At which order in the interaction does each density-matrix bound fail? Phosphaethene (H₂CPH), (8e, 7o)

The model geometry is planar Cs, with these bond lengths in Å: C–P 1.67; C–H1 1.09; C–H2 1.09; P–H3 1.43. Angles: H1–C–P 119°, H2–C–P 125°, H3–P–C 97°. Dihedral: H1–C–P–H3 180°. H is the Coulomb Hamiltonian of 8 electrons in the 7 active orbitals of a ¹A′ CASSCF/cc-pVDZ solution, with 8 inner orbitals (7 a′, 1 a″) kept full. The orbitals listed are the canonical Hartree–Fock orbitals of this H. This finite model is defined by its integrals in double precision, and its lower bounds say nothing about the continuum.

Orbitals (Cs labels; main atomic weights):
1 (a′): σ(C–P, C–H1); P 3s 28%, C 2s 25%, C 2p 23%
2 (a′): σ(C–P, C–H1); C 2p 40%, H1 1s 30%
3 (a′): σ(C–P); P 3p 49%, P 3s 24%
4 (a″): π(C–P); P 3p 52%, C 2p 47%
5 (a″): π*(C–P); C 2p 52%, P 3p 47%
6 (a′): σ*(C–P); P 3p 43%, C 2s 23%, C 2p 17%
7 (a′): σ*(C–H1); H1 1s 52%, C 2p 32%

The determinant Φ with occupations |2222000⟩ lies at −380.3083 hartree. E is H's lowest singlet eigenvalue, in millihartree (mEh) from there, and −E will be called the correlation energy. Now let F be Φ's Fock operator and H(λ) = F + λ(H − F), with integrals again in double precision. E(λ) is its lowest singlet eigenvalue minus ⟨Φ|H(λ)|Φ⟩. How do the lower bounds on E(λ)/λ² depend on λ?

Energy bounds are rounded outwards (lower ones down, upper ones up). The gaps and percentages that follow come from the printed numbers.

⟨H⟩ is linear in the one- and two-electron density matrices (the moments), so its minimum under conditions that every state obeys is a lower bound, here certified in interval arithmetic. The minimizing moments are called the optimum. With annihilators a, occupations n = a†a and their total N, ⟨B†B⟩ ≥ 0 for any linear combination B of monomials aa (D), a†a† (Q) or a†a (G). For aaa (T1) or a†aa (T2), the three-electron terms cancel in ⟨B†B + BB†⟩ ≥ 0. The moments are spin-invariant, and obey the sum rules ⟨X(N − 8)⟩ = ⟨XS_z⟩ = 0 for X = 1 or a†a.

The orbital energies are −852, −634, −465, −358, 152, 548, 684 mEh. As λ → 0, E/λ² tends to the MP2 energy. In it, moving electrons i,j → a,b gives −c(x² + y² − xy)/Δ, with the repulsion integrals x = (i,a|j,b) and y = (i,b|j,a), the rise Δ in orbital energies, and c = 1, 2 or 4 orderings of the indices. The largest terms are:
4,4 → 5,5: (4,5|4,5) = 122, so −122²/1020 = −14.6
3,4 → 5,6: (3,5|4,6) = −2 and (3,6|4,5) = 62, so −4×(2² + 62² + 2×62)/1523 = −10.4
1,4 → 5,6: (1,5|4,6) = 23 and (1,6|4,5) = 68, so −4×(23² + 68² − 23×68)/1910 = −7.5
2,2 → 7,7: (2,7|2,7) = 117, so −117²/2636 = −5.2
2,4 → 5,7: (2,5|4,7) = 12 and (2,7|4,5) = 45, so −4×(12² + 45² − 12×45)/1828 = −3.6
1,2 → 6,7: (1,6|2,7) = 48 and (1,7|2,6) = 18, so −4×(48² + 18² − 48×18)/2718 = −2.6
3,3 → 6,6: (3,6|3,6) = 72, so −72²/2026 = −2.6
From unrounded integrals, all terms add up to −62.45 (uncertified).

Bounds on E/λ², from above by the numerically exact full-CI state Ψ, with each gap as a share of that correlation energy. Pauli caps each spin orbital at one electron, and – was not solved.
λ | weight of Φ | upper | D+Pauli | DQ | DG | DQG | DQG+T1 | DQG+T1+T2
1/32 | 0.99996 | −62.795 | −50302 (80005%) | −237.5 (278%) | −69.40 (11%) | −65.54 (4.4%) | −63.415 (0.99%) | –
1/16 | 0.99985 | −63.143 | −25583 (40416%) | −239.2 (279%) | −69.85 (11%) | −65.93 (4.4%) | −63.767 (0.99%) | –
1/8 | 0.9994 | −63.8628 | −13235 (20624%) | −242.7 (280%) | −70.79 (11%) | −66.75 (4.5%) | −64.498 (0.99%) | −63.8636 (0.0013%)
1/4 | 0.9973 | −65.3955 | −7093 (10746%) | −250.3 (283%) | −72.86 (11%) | −68.54 (4.8%) | −66.079 (1.0%) | −65.4003 (0.0073%)
1/2 | 0.9879 | −68.9257 | −4119 (5876%) | −268.3 (289%) | −77.86 (13%) | −72.83 (5.7%) | −69.833 (1.3%) | −68.9574 (0.046%)
1 | 0.931 | −79.010 | −2613 (3207%) | −327 (314%) | −93.19 (18%) | −85.57 (8.3%) | −81.06 (2.6%) | −79.244 (0.30%)
2 | 0.252 | −140.263 | −1658 (1082%) | −649 (363%) | −177.3 (26%) | −152.44 (8.7%) | −146.76 (4.6%) | −141.615 (0.96%)
−1/2 | 0.9919 | −57.7497 | −5976 (10248%) | −216.2 (274%) | −63.42 (9.8%) | −60.30 (4.4%) | −58.557 (1.4%) | −57.7619 (0.021%)
−1 | 0.972 | −54.0906 | −3408 (6201%) | −209.2 (287%) | −59.73 (10%) | −57.03 (5.4%) | −55.406 (2.4%) | −54.1575 (0.12%)
seconds at λ = 1 | – | – | 0.06 | 0.08 | 0.1 | 0.1 | 0.3 | 1.7

If a gap in E goes as λᵖ, then doubling λ multiplies the gap in E/λ² by 2ᵖ⁻².
conditions | λ | p
D+Pauli | 1/32 to 1/16 | 2 + log₂(25519.857/50239.205) = 1.0
DQ | 1/32 to 1/16 | 2 + log₂(176.057/174.705) = 2.0
DG | 1/32 to 1/16 | 2 + log₂(6.707/6.605) = 2.0
DQG | 1/32 to 1/16 | 2 + log₂(2.787/2.745) = 2.0
DQG+T1 | 1/32 to 1/16 | 2 + log₂(0.624/0.620) = 2.0
DQG+T1+T2 | 1/4 to 1/2 | 2 + log₂(0.0317/0.0048) = 4.7
To judge by these couplings: D+Pauli fails already at first order; DQ, DG, DQG and DQG+T1 get the second-order (MP2) term wrong; DQG+T1+T2 has an error that falls much faster than λ².

An eigenvalue is the least value of a condition's mean square over B with coefficients of norm 1. These are uncertified, like the moments below (– if above −10⁻⁵).
λ | 1/8 | 1/4 | 1/2 | 1 | 2 | −1/2 | −1
G at the DQ optimum | −0.014 | −0.058 | −0.23 | −0.87 | −2.0 | −0.14 | −0.39
T1 at the DQG optimum | −0.00005 | −0.00023 | −0.0011 | −0.0046 | −0.048 | −0.00040 | −0.0013
T2 at the DQG optimum | −0.00007 | −0.00030 | −0.0015 | −0.0071 | −0.073 | −0.00072 | −0.0022

At λ = 1/4, the DQ optimum violates G, for example on orbital 7 [σ*(C–H1)]. For B = a†₇↑a₇↓, B†B = (1−n₇↑)n₇↓ = n₇↓ − n₇↑n₇↓ has the mean 0.0002 in Ψ, but −0.0015 in that optimum.

At λ = 1/4, the DQG optimum violates T1, for example on orbitals 1, 2 [σ(C–P, C–H1)], 6 [σ*(C–P)] and 7 [σ*(C–H1)]. Take B₁ = a₆↑a₂↑a₁↑ and B₂ = a₇↑a₂↑a₁↑ (braces are anticommutators).
rounded mean of | Ψ | DQG
{B₁†, B₁} = n₁↑n₂↑n₆↑ + (1−n₁↑)(1−n₂↑)(1−n₆↑) = 1 − n₁↑ − n₂↑ − n₆↑ + n₁↑n₂↑ + n₁↑n₆↑ + n₂↑n₆↑ | 0.000373 | 0.000317
{B₂†, B₂} = n₁↑n₂↑n₇↑ + (1−n₁↑)(1−n₂↑)(1−n₇↑) | 0.000067 | 0.000047
{B₁†, B₂} = [n₁↑n₂↑ − (1−n₁↑)(1−n₂↑)]a†₆↑a₇↑ = −(1 − n₁↑ − n₂↑)a†₆↑a₇↑ | 0.000125 | 0.000147
In the last column the cross term's size exceeds the Cauchy–Schwarz limit √(0.000317×0.000047) = 0.000122. For B = B₁ − 2B₂, ⟨B†B + BB†⟩ = 0.000317 + 4×0.000047 − 4×0.000147 = −0.000083, against 0.000141 in Ψ.

At λ = 1/4, the DQG optimum violates T2, for example on orbitals 2 [σ(C–P, C–H1)], 3 [σ(C–P)], 4 [π(C–P)], 5 [π*(C–P)], 6 [σ*(C–P)] and 7 [σ*(C–H1)]. Take B₁ = a†₄↓a₇↑a₆↑, B₂ = a†₅↓a₇↑a₃↑ and B₃ = a†₅↓a₇↑a₂↑.
rounded mean of | Ψ | DQG
{B₁†, B₁} = (1−n₄↓)n₆↑n₇↑ + n₄↓(1−n₆↑)(1−n₇↑) = n₄↓ − n₄↓n₆↑ − n₄↓n₇↑ + n₆↑n₇↑ | 0.997696 | 0.997865
{B₂†, B₂} = n₃↑(1−n₅↓)n₇↑ + (1−n₃↑)n₅↓(1−n₇↑) | 0.000455 | 0.000281
{B₃†, B₃} = n₂↑(1−n₅↓)n₇↑ + (1−n₂↑)n₅↓(1−n₇↑) | 0.000135 | 0.000081
{B₁†, B₂} = [n₇↑ + (1−n₇↑)]a†₅↓a†₆↑a₄↓a₃↑ = a†₅↓a†₆↑a₄↓a₃↑ | 0.010447 | 0.011042
{B₁†, B₃} = [n₇↑ + (1−n₇↑)]a†₅↓a†₆↑a₄↓a₂↑ = a†₅↓a†₆↑a₄↓a₂↑ | 0.002735 | 0.003930
{B₂†, B₃} = [(1−n₅↓)n₇↑ − n₅↓(1−n₇↑)]a†₃↑a₂↑ = −(n₅↓ − n₇↑)a†₃↑a₂↑ | −0.000112 | −0.000123
For B = B₁ − 41B₂ − 54B₃, the last column gives ⟨B†B + BB†⟩ = 0.997865 + 1681×0.000281 + 2916×0.000081 − 82×0.011042 − 108×0.003930 − 4428×0.000123 = −0.168106, against 0.508241 in Ψ.

At λ = 2, the DQ optimum violates G, for example on orbitals 6 [σ*(C–P)] and 7 [σ*(C–H1)]. For B = a†₆↑a₇↑, B†B = (1−n₆↑)n₇↑ = n₇↑ − n₆↑n₇↑ has the mean 0.130 in Ψ, but −0.348 in that optimum.

At λ = −1, the DG optimum violates Q, for example on orbitals 3 [σ(C–P)], 4 [π(C–P)], 5 [π*(C–P)] and 6 [σ*(C–P)]. Take B₁ = a†₆↑a†₆↓, B₂ = a†₅↑a†₅↓, B₃ = a†₄↑a†₄↓ and B₄ = a†₃↑a†₃↓.
rounded mean of | Ψ | DG
B₁†B₁ = (1−n₆↑)(1−n₆↓) = 1 − n₆↑ − n₆↓ + n₆↑n₆↓ | 0.9863 | 0.9859
B₂†B₂ = (1−n₅↑)(1−n₅↓) = 1 − n₅↑ − n₅↓ + n₅↑n₅↓ | 0.9782 | 0.9787
B₃†B₃ = (1−n₄↑)(1−n₄↓) = 1 − n₄↑ − n₄↓ + n₄↑n₄↓ | 0.0085 | 0.0096
B₄†B₄ = (1−n₃↑)(1−n₃↓) = 1 − n₃↑ − n₃↓ + n₃↑n₃↓ | 0.0020 | 0.0026
B₁†B₂ = a₆↓a₆↑a†₅↑a†₅↓ = a†₅↑a†₅↓a₆↓a₆↑ | 0.0021 | 0.0040
B₁†B₃ = a₆↓a₆↑a†₄↑a†₄↓ = a†₄↑a†₄↓a₆↓a₆↑ | 0.0115 | 0.0158
B₁†B₄ = a₆↓a₆↑a†₃↑a†₃↓ = a†₃↑a†₃↓a₆↓a₆↑ | 0.0332 | 0.0436
B₂†B₃ = a₅↓a₅↑a†₄↑a†₄↓ = a†₄↑a†₄↓a₅↓a₅↑ | 0.0899 | 0.0949
B₂†B₄ = a₅↓a₅↑a†₃↑a†₃↓ = a†₃↑a†₃↓a₅↓a₅↑ | 0.0224 | 0.0263
B₃†B₄ = a₄↓a₄↑a†₃↑a†₃↓ = a†₃↑a†₃↓a₄↓a₄↑ | 0.0025 | 0.0010
For B = B₁ + 2B₂ − 13B₃ − 14B₄, the last column gives ⟨B†B⟩ = 0.9859 + 4×0.9787 + 169×0.0096 + 196×0.0026 + 4×0.0040 − 26×0.0158 − 28×0.0436 − 52×0.0949 − 56×0.0263 + 364×0.0010 = −0.6265, against 0.4882 in Ψ.

The DQ gap is 17 times the DG gap with repulsion (λ = 1), and 28 times it with attraction (λ = −1).